Two electrons in a plane and a fixed charge of −2 in a trap, odd under reflection: a lower bound from the local energy, built term by term

Electrons 1 and 2 move in the xy plane around a fixed centre of charge −2. Their distances from it are a and b, and from each other u, and ∇ acts on the coordinates of both. A harmonic trap of frequency 0.08 pulls both towards the centre. E is the lowest level with orbital angular momentum 0 whose spatial wave function is odd under y → −y. In atomic units
  H = −∇²/2 + V, with V = 2/a + 2/b + 1/u + 2a²/625 + 2b²/625.
A large variational calculation gives E ≈ 1.1388790 (computed). The task is to prove a lower bound without a basis set.

The configurations are |a − b| ≤ u ≤ a + b. The cosines of the triangle's angles at 1, 2 and the centre are c₁ = (a² + u² − b²)/(2au), c₂ = (b² + u² − a²)/(2bu) and c = (a² + b² − u²)/(2ab). The Cartesian coordinates x₁, y₁, x₂, y₂ are measured from the centre. The lowest state is unique and has no nodes beyond those that its symmetry forces, so it is χ times a function of a, b and u that is symmetric in a and b, where χ = x₁y₂ − y₁x₂. As ∇²χ = 0, ∇²(χf) = χΔf, where Δf = ∇²f + 2∇χ·∇f/χ. Then
  |∇a|² = 1, |∇b|² = 1, |∇u|² = 2, ∇a·∇b = 0, ∇a·∇u = c₁, ∇b·∇u = c₂, Δa = 3/a, Δb = 3/b, Δu = 6/u.

The local energy of φ = χ exp(−S) is
  W = Hφ/φ = V + ΔS/2 − |∇S|²/2.
For any state ψ of this form, integration by parts gives ⟨ψ|H − W|ψ⟩ = ∫|∇ψ − ψ∇φ/φ|²/2 ≥ 0, so E ≥ inf W (Barta's inequality). Here S must be finite inside the region. It may have cusps, but no kink across a surface, which would add a delta function to W. W is concave in the coefficients of S, so optimizing them is a convex problem with one constraint for each configuration, and only a few constraints are active. Adding a multiple of f to S changes W at the rate Δf/2 − ∇S·∇f. It can raise the best bound by at most its coefficient times the sum of these rates, weighted by the active constraints' Lagrange multipliers. Limits are for ε → 0⁺. Where W diverges, the constraint is that its leading coefficient is not negative, and the rates are those of that coefficient. The rates use the printed coefficients. Multipliers and optimized values are only computed. The multipliers add up to 1, apart from those where W diverges, and negligible ones are left out. “Proved” means that W ≥ the bound, with its denominators cleared, was verified rigorously for all configurations by Bernstein subdivision. Proved bounds are rounded down, and the gaps and their percentages come from the bounds and E as printed.

Start with S = α(a + b) + βu + γ(a² + b²), for which
  W = (3α + 4)/(2a) + (3α + 4)/(2b) + (3β + 1)/u + 8γ − β² + 2a²/625 + 2b²/625 − (α + 2γa)²/2 − (α + 2γb)²/2 − βc₁(α + 2γa) − βc₂(α + 2γb).
With γ = 0.04, β = −0.1 and α = −0.3, E ≥ 1.099 is proved, which leaves a gap of 0.040 to the computed E.
At the optimum, the active constraints are:
  (1) a = 7.46, b = 7.46, u = 12.1 (108° apart as seen from the centre): multiplier 1
  (2) a = 2/ε, b = 1/ε, u = 1/ε (both far away, in line on the same side of the centre): ε²W → 2/125 − 10γ², multiplier 2.5
Constraint (1) lies on a = b, where
  W = −β²(4b² − u²)/(4b²) + (3α + 4)/b + (3β + 1)/u + 8γ + 4b²/625 − (α + 0.5βu/b + 2γb)².

Each new term comes from a scan of simple ones, with constants sized from the variational wave function. Every candidate in turn is added, with all the coefficients roughly optimized, and one is picked by how much of the gap it closes, with a penalty for a long Δf. The other candidates shown are sampled afterwards, favouring those that gain, but leaving out any that beat it or nearly tie. Pairs of the candidates shown are tried too, though some may be skipped. A pair is kept only if it looks clearly better than those tried that include the term picked and have no tiny coefficient. The search also tries dropping a term that it added earlier, or changing any constant in it. These tries are reported only when they are adopted.

Round 1. About 110 candidates are tried for a term δf, including these:
  f = (a − u)²/(50 + a + u)³ + (b − u)²/(50 + b + u)³.
  f = u²/(50 + a + b), Δf = 16/(50 + a + b) − 3u²/(a(50 + a + b)²) − 3u²/(b(50 + a + b)²) − 4u(c₁ + c₂)/(50 + a + b)² + 4u²/(50 + a + b)³.
  f = ab/(5 + a + b)², Δf = 3a/(b(5 + a + b)²) + 3b/(a(5 + a + b)²) − 10a/(5 + a + b)³ − 10b/(5 + a + b)³ + 12ab/(5 + a + b)⁴.
  f = au/(50 + a + u) + bu/(50 + b + u).
  f = ln(3 + a) + ln(3 + b), Δf = 3/(a(3 + a)) − 1/(3 + a)² + 3/(b(3 + b)) − 1/(3 + b)².
  f = au/(a + b + u) + bu/(a + b + u), Δf = (6a³b − 2a³u + 12a²b² − 2a²bu + 2a²u² + 6ab³ − 2ab²u + 3au³ − 2b³u + 2b²u² + 3bu³)/(abu(a + b + u)²).
The rates are left out, because not all their weighted sums are reliable.
With all the coefficients optimized again:
  f | best δ | bound
  (a − u)²/(50 + a + u)³ + (b − u)²/(50 + b + u)³ | 510 | 1.103
  u²/(50 + a + b) | 0.22 | 1.104
  ab/(5 + a + b)² | −14 | 1.122
  au/(50 + a + u) + bu/(50 + b + u) | 1.1 | 1.109
  ln(3 + a) + ln(3 + b) | −3.9 | 1.127
  au/(a + b + u) + bu/(a + b + u) | −0.17 | 1.101
Keep ln(3 + a) + ln(3 + b), so that S = α(a + b) + βu + γ(a² + b²) + δ(ln(3 + a) + ln(3 + b)).
With δ = −3.9, γ = 0.037, β = −0.1 and α = 0.09, E ≥ 1.1269 is proved, which leaves a gap of 0.012.
At the optimum, the active constraints are:
  (1) a = 6.7, b = 6.7, u = 13.4 (in line on opposite sides of the centre): multiplier 0.48
  (2) a = 10.42, b = 10.42, u = 11.5 (67° apart as seen from the centre): multiplier 0.3
  (3) a = 6.75, b = 6.4, u = 13.15 (in line on opposite sides of the centre): multiplier 0.19
  (4) a = 8.9, b = 2.2, u = 11.1 (in line on opposite sides of the centre): multiplier 0.03
Constraint (1) lies on a = 0.5u, b = 0.5u, where
  W = 3(2α + β + 3)/u + 8γ + u²/625 + 6δ/(u(3 + 0.5u)) − δ/(3 + 0.5u)² − (α + β + γu + δ/(3 + 0.5u))².

Round 2. About 110 candidates are tried for a term ηf, including these:
  f = au + bu, Δf = 6a/u + 3u/a + 6b/u + 3u/b + 2c₁ + 2c₂.
  f = abu/(10 + a + b + u)³.
  f = (a − b)², Δf = 16 − 6a/b − 6b/a.
  f = ln(10 + u), Δf = 6/(u(10 + u)) − 2/(10 + u)².
  f = b²/(a + u) + a²/(b + u), Δf = 8/(a + u) − 3b²/(a(a + u)²) − 6b²/(u(a + u)²) − 4bc₂/(a + u)² + 2b²(3 + 2c₁)/(a + u)³ + 8/(b + u) − 3a²/(b(b + u)²) − 6a²/(u(b + u)²) − 4ac₁/(b + u)² + 2a²(3 + 2c₂)/(b + u)³.
  f = ln(10 + a − b + u) + ln(10 − a + b + u).
  f = au/(a + b + u) + bu/(a + b + u).
With all the coefficients optimized again:
  f | rates at (1), (2), (3), (4) | weighted sum | best η | bound
  au + bu | 6.5, −11, 7.4, 21 | 1.9 | 0.0016 | 1.1286
  abu/(10 + a + b + u)³ | 0.000040, −0.00052, 0.000070, 0.0027 | −0.000043 | −28 | 1.1282
  (a − b)² | 2, 2, 2.0, −17 | 1.4 | no gain (meaning under about 1% of what is left to gain)
  ln(10 + u) | 0.00058, −0.010, 0.0020, 0.024 | −0.0016 | −2.7 | 1.1316
  b²/(a + u) + a²/(b + u) | 0.23, −0.33, 0.25, −0.56 | 0.042 | 0.041 | 1.1283
  ln(10 + a − b + u) + ln(10 − a + b + u) | −0.0025, −0.024, 0.00037, 0.093 | −0.0055 | −1.5 | 1.1348
  au/(a + b + u) + bu/(a + b + u) | 0.084, −0.18, 0.10, 0.42 | 0.018 | 0.33 | 1.1289
Keep ln(10 + a − b + u) + ln(10 − a + b + u), so that S = α(a + b) + βu + γ(a² + b²) + δ(ln(3 + a) + ln(3 + b)) + η(ln(10 + a − b + u) + ln(10 − a + b + u)).
With η = −1.5, δ = −2.8, γ = 0.039, β = 0.009 and α = −0.03, E ≥ 1.1346 is proved, which leaves a gap of 0.0043.
At the optimum, the active constraints are:
  (1) a = 9.19, b = 5.55, u = 14.74 (in line on opposite sides of the centre): multiplier 0.81
  (2) a = 9.6, b = 9.5, u = 6.6 (40° apart as seen from the centre): multiplier 0.19

Round 3. About 110 candidates are tried for a term ζf, including these:
  f = ln(100 + (a − u)²) + ln(100 + (b − u)²).
  f = ln(20 + (a − b)²), Δf = 6(a − b)/(a(20 + (a − b)²)) − 6(a − b)/(b(20 + (a − b)²)) + 4/(20 + (a − b)²) − 8(a − b)²/(20 + (a − b)²)².
  f = u/(20 + a + b), Δf = 6/(u(20 + a + b)) − 2(c₁ + c₂)/(20 + a + b)² − 3u/(a(20 + a + b)²) − 3u/(b(20 + a + b)²) + 4u/(20 + a + b)³.
  f = u²/(5 + a + b), Δf = 16/(5 + a + b) − 3u²/(a(5 + a + b)²) − 3u²/(b(5 + a + b)²) − 4u(c₁ + c₂)/(5 + a + b)² + 4u²/(5 + a + b)³.
  f = au/(a + b + u) + bu/(a + b + u).
  f = 1/(5 + a + b), Δf = −3/(a(5 + a + b)²) − 3/(b(5 + a + b)²) + 4/(5 + a + b)³.
  f = ab/(100 + a + b + u), Δf = 3a/(b(100 + a + b + u)) + 3b/(a(100 + a + b + u)) − a(5 + 2c₂)/(100 + a + b + u)² − 6ab/(u(100 + a + b + u)²) − b(5 + 2c₁)/(100 + a + b + u)² + 4ab(2 + c₁ + c₂)/(100 + a + b + u)³.
With all the coefficients optimized again:
  f | rates at (1), (2) | weighted sum | best ζ | bound
  ln(100 + (a − u)²) + ln(100 + (b − u)²) | −0.030, −0.044 | −0.033 | −0.057 | 1.1354
  ln(20 + (a − b)²) | −0.10, 0.10 | −0.062 | −0.0020 | 1.1349
  u/(20 + a + b) | −0.0054, 0.014 | −0.0017 | −2.2 | 1.1370
  u²/(5 + a + b) | −0.21, 0.37 | −0.10 | −0.014 | 1.1358
  au/(a + b + u) + bu/(a + b + u) | 0.0079, 0.18 | 0.041 | 0.065 | 1.1359
  1/(5 + a + b) | −0.000076, 0.0011 | 0.00015 | 5.6 | 1.1355
  ab/(100 + a + b + u) | 0.013, −0.043 | 0.0024 | 0.11 | 1.1350
Keep u/(20 + a + b), so that S = α(a + b) + βu + γ(a² + b²) + δ(ln(3 + a) + ln(3 + b)) + η(ln(10 + a − b + u) + ln(10 − a + b + u)) + ζu/(20 + a + b).
With ζ = −2.1, η = −1.4, δ = −2.9, γ = 0.0391, β = 0.058 and α = −0.0446, E ≥ 1.13691 is proved, which leaves a gap of 0.0020.
At the optimum, the active constraints are:
  (1) a = 7.34, b = 7.31, u = 10.53 (92° apart as seen from the centre): multiplier 0.7
  (2) a = 11.2, b = 4.1, u = 15.3 (in line on opposite sides of the centre): multiplier 0.19
  (3) a = 10.8, b = 10.8, u = 21.6 (in line on opposite sides of the centre): multiplier 0.11

Round 4. About 100 candidates are tried for a term κf, including these:
  f = u²/(20 + a + b), Δf = 16/(20 + a + b) − 3u²/(a(20 + a + b)²) − 3u²/(b(20 + a + b)²) − 4u(c₁ + c₂)/(20 + a + b)² + 4u²/(20 + a + b)³.
  f = u², Δf = 16.
  f = b²/(5 + a + u) + a²/(5 + b + u).
  f = abu/(30 + a + b + u)³.
  f = u²/(a + b), Δf = 16/(a + b) − 3u²/(a(a + b)²) − 3u²/(b(a + b)²) − 4u(c₁ + c₂)/(a + b)² + 4u²/(a + b)³.
  f = (b − u)²/(3 + a)² + (a − u)²/(3 + b)².
With all the coefficients optimized again:
  f | rates at (1), (2), (3) | weighted sum | best κ | bound
  u²/(20 + a + b) | 0.14, −0.11, −0.74 | −0.0043 | −0.033 | 1.13714
  u² | 5.8, −1.3, −38 | −0.37 | −0.00032 | 1.13712
  b²/(5 + a + u) + a²/(5 + b + u) | 0.092, −0.26, −0.19 | −0.0059 | −0.018 | 1.13706
  abu/(30 + a + b + u)³ | 0.0000089, 0.00029, −0.00033 | 0.000025 | 27 | 1.13750
  u²/(a + b) | 0.29, −0.41, −1.1 | 0.0041 | no gain
  (b − u)²/(3 + a)² + (a − u)²/(3 + b)² | 0.034, −0.058, −0.054 | 0.0068 | 0.018 | 1.13707
Keep abu/(30 + a + b + u)³, so that S = α(a + b) + βu + γ(a² + b²) + δ(ln(3 + a) + ln(3 + b)) + η(ln(10 + a − b + u) + ln(10 − a + b + u)) + ζu/(20 + a + b) + κabu/(30 + a + b + u)³.
With κ = 26, ζ = −1.2, η = −1.59, δ = −2.84, γ = 0.03966, β = 0.045 and α = −0.0559, E ≥ 1.13744 is proved, which leaves a gap of 0.0014.

So far, S = −0.0559(a + b) + 0.045u + 0.03966(a² + b²) − 2.84(ln(3 + a) + ln(3 + b)) − 1.59(ln(10 + a − b + u) + ln(10 − a + b + u)) − 1.2u/(20 + a + b) + 26abu/(30 + a + b + u)³
gives E ≥ 1.13744. The gap is 3.6% of the first one. Optimized, all the terms give 1.13750, and leaving out one that was added earlier would give:
  without ln(3 + a) + ln(3 + b): 1.1192
  without ln(10 + a − b + u) + ln(10 − a + b + u): 1.1342
  without u/(20 + a + b): 1.1367

The search went further. Those steps are left out, as each gained little or was not proved, but they did lead to a better bound. The best one proved is E ≥ 1.13759, which leaves a gap of 0.0013, and comes from
  S = −0.05653(a + b) + 0.06u + 0.03948(a² + b²) − 2.85(ln(3 + a) + ln(3 + b)) − 1.74(ln(10 + a − b + u) + ln(10 − a + b + u)) − 0.9u/(20 + a + b) + 34abu/(30 + a + b + u)³ − 0.007u²/(a + b).